Is there a bond in the 6gπ state of NH⁷⁺?

An electron in ℝ³ has H = −½Δ − 7/r_A − 1/r_B in atomic units, with A and B fixed R apart. In ξ = (r_A+r_B)/R and η = (r_B−r_A)/R, the level that becomes 6g in the united atom, 6gπ, has axial angular momentum m = 1, one node in ξ and 3 nodes in η. With its energy E(R), does W = E + 7/R have a well, or dip under its limit at infinite R?

Bounds are rounded outwards (lower ones down, upper ones up), with distances after "good to" rounded up. The percentage and the limit on t come from the printed numbers, and are rounded down.

3pπ, 4dπ, 5fπ and 6gπ never cross, so at large R they end at −49/18 (n = 3 on A), −49/32 (n = 4 on A), −49/50 (n = 5 on A) and −49/72 (n = 6 on A), 6gπ with parabolic numbers n₁ = 1, n₂ = 3. There W ≈ −49/72 + 6/R − 18/(7R²) + 198/(49R³) (uncertified), which repels at long range through the charges 1 and 6 of the fragments.

With E = −2p²/R², 2r_Ar_B(H−E) is the sum of X = −∂(ξ²−1)∂ + 1/(ξ²−1) + p²(ξ²−1) − 8Rξ on ξ > 1 and Y = −∂(1−η²)∂ + 1/(1−η²) + p²(1−η²) − 6Rη on |η| < 1. X's second eigenvalue α and Y's fourth β grow with p and cancel at the level, so 6gπ lies above a trial energy exactly when α + β > 0 there. On Laguerre and Legendre series, X and Y are diagonal plus a sum of squares. Dropping the squares beyond a cut gives exact floors under α and β, and zeroing the coefficients beyond it gives ceilings. At R = 8.2, cuts at N Laguerre and L Legendre terms give:
N | L | W ≥ | W ≤ | above −49/72?
3 | 5 | −0.946 | 0.224 | undecided
3 | 7 | −0.363 | 0.104 | yes
3 | 9 | −0.036 | 0.045 | yes
4 | 11 | 0.025 | 0.030 | yes

By the virial theorem the product RE falls as R grows, with slope −⟨−½Δ⟩. So a floor under E at R keeps W ≥ −49/72 inwards as far as (RE + 7)/(−49/72). From R = 60:
E(60) ≥ −0.698, so RW ≥ 60×(−0.698) + 7 = −34.88, good to 51.3.
E(51.3) ≥ −0.701, so RW ≥ 51.3×(−0.701) + 7 = −28.9613, good to 42.6.
E(42.6) ≥ −0.706, so RW ≥ 42.6×(−0.706) + 7 = −23.0756, good to 34.
E(34) ≥ −0.713, so RW ≥ 34×(−0.713) + 7 = −17.242, good to 25.4.
E(25.4) ≥ −0.724, so RW ≥ 25.4×(−0.724) + 7 = −11.3896, good to 16.8.
E(16.8) ≥ −0.748, so RW ≥ 16.8×(−0.748) + 7 = −5.5664, good to 8.2.
E(8.2) ≥ −0.826, so RW ≥ 8.2×(−0.826) + 7 = 0.2268, which isn't negative.
These 7 steps (70 ms) prove W ≥ −49/72 for all R ≤ 60. They exclude neither a well above −49/72 nor one beyond 60. The 6/R alone would allow steps of 6/(49/72) ≈ 8.82; the first is 8.7, and the shortest but the last 8.6.

At R = 8.2, E ≤ −0.8251 lies at least 0.144 under −49/72, which is at least 16.8% of the repulsion 7/8.2. Multiplying both charges by t and dividing R by t multiplies E by t² and the repulsion by t³, so 6gπ would dip under its limit for t < 0.168.